Three to six bosons with a Morse potential in two dimensions: energy bounds

N bosons move in the two-dimensional continuum at zero total momentum, with H = Σpᵢ²/2m + Σv(rᵢⱼ) and
v(r) = 16 exp(−2r) − 8 exp(−r).
Units are ħ = m = 1. Bound the ground-state energy E for N = 3 to 6, and decide which clusters are stable.

Bounds and ranges are rounded outwards (lower ends down, upper ends up), with pair levels and h's gap to the continuum rounded down, and ⟨h⟩ and its terms up. Percentages come from the printed numbers, and those after ≤ are rounded up.

Pair bounds. E is at least the number of pairs times the lowest level of h = −a∇² + v. Dropping each pair's overall motion gives a = 1/(N − 1); the Hall–Post identity Σ(pᵢ − pⱼ)² = NΣpᵢ² − (Σpᵢ)² drops nothing and gives a = 2/N. From above, exp(−Σrᵢⱼ²/2Ns) gives each pair ⟨h⟩ = a/2s + ⟨v⟩. Percentages are gaps to the best upper bound, relative to its size.

N = 3. With a = 0.5, E ≥ 3 × (−0.4735) = −1.4205 (20%); with a ≈ 0.6667, E ≥ 3 × (−0.4207) = −1.2621 (6.9%, 0.02 s). At s = 3.56, E ≤ 3 × (0.09364 − 0.41607) = −0.96729; a function of Σrᵢⱼ² reaches −1.03702.

N = 4. With a ≈ 0.3333, E ≥ 6 × (−0.545) = −3.270 (30%); with a = 0.5, E ≥ 6 × (−0.474) = −2.844 (13%, 0.04 s). At s = 3.3, E ≤ 6 × (0.07576 − 0.42251) = −2.08050; a function of Σrᵢⱼ² reaches −2.16664.

N = 5. With a = 0.25, E ≥ 10 × (−0.592) = −5.920 (36%); with a = 0.4, E ≥ 10 × (−0.514) = −5.140 (18%, 0.04 s). At s = 3.14, E ≤ 10 × (0.06370 − 0.42598) = −3.62280; a function of Σrᵢⱼ² reaches −3.73416.

N = 6. With a = 0.2, E ≥ 15 × (−0.627) = −9.405 (40%); with a ≈ 0.3333, E ≥ 15 × (−0.545) = −8.175 (22%, 0.02 s). At s = 3.04, E ≤ 15 × (0.05483 − 0.42791) = −5.59620; a function of Σrᵢⱼ² reaches −5.73841.

Upper bounds from sums of K Gaussians exp(−Σcᵢⱼrᵢⱼ²), symmetrized as needed:
system | K | E ≤ | gap to the best lower bound | time
N = 3 | 1 | −0.967 | 25% | 0.02 s
N = 3 | 4 | −1.179 | 7.0% | 0.2 s
N = 3 | 12 | −1.181 | 6.9% | 0.7 s
N = 3 | 32 | −1.181 | 6.9% | 4.6 s
N = 4 | 1 | −2.080 | 30% | 0.02 s
N = 4 | 4 | −2.516 | 13% | 0.5 s
N = 4 | 10 | −2.524 | 13% | 3.7 s
N = 4 | 24 | −2.524 | 13% | 17 s
N = 5 | 1 | −3.622 | 35% | 0.06 s
N = 5 | 2 | −4.244 | 21% | 1.2 s
N = 5 | 6 | −4.365 | 18% | 12 s
N = 5 | 14 | −4.369 | 18% | 50 s
N = 6 | 1 | −5.596 | 38% | 0.4 s
N = 6 | 2 | −6.481 | 25% | 14 s
N = 6 | 4 | −6.664 | 23% | 47 s
N = 6 | 7 | −6.705 | 22% | 157 s
Temple's inequality is not used, as it needs ⟨H²⟩, which for this potential and these states was not available in closed form.

Uncertified moments, in h's lowest level / in the last trial state:
N | ⟨T⟩ | rms r | R: probability of r < R
3 | 0.5590 / 0.4964 | 2.336 / 2.417 | 1.1: 0.111 / 0.123; 2: 0.493 / 0.470; 3.8: 0.946 / 0.930
4 | 1.082 / 0.8663 | 2.178 / 2.326 | 1.1: 0.113 / 0.135; 1.9: 0.490 / 0.453; 3.5: 0.949 / 0.913
5 | 1.746 / 1.281 | 2.078 / 2.276 | 1.1: 0.114 / 0.145; 1.9: 0.524 / 0.469; 3.3: 0.951 / 0.894
6 | 2.538 / 1.710 | 2.008 / 2.246 | 1.1: 0.114 / 0.152; 1.8: 0.493 / 0.436; 3.1: 0.946 / 0.865
Dividing ⟨h⟩'s excess by h's even-parity gap bounds the chance that a pair is outside that level: (−0.39366 + 0.4207)/0.4206 ≤ 6.5% for N = 3, (−0.4206 + 0.474)/0.473 ≤ 12% for N = 4, (−0.4369 + 0.514)/0.439 ≤ 18% for N = 5 and (−0.4470 + 0.545)/0.402 ≤ 25% for N = 6.

Results. Two particles have energy in [−0.34387, −0.34386]. For N = 3, −1.2621 ≤ E ≤ −1.181: it is 0.837 to 0.919 below its lowest break-up threshold. For N = 4, −2.844 ≤ E ≤ −2.524: it is 1.26 to 1.67 below its lowest break-up threshold. For N = 5, −5.140 ≤ E ≤ −4.369: it is 1.5 to 2.7 below its lowest break-up threshold. For N = 6, −8.175 ≤ E ≤ −6.705: it is 1.5 to 3.9 below its lowest break-up threshold.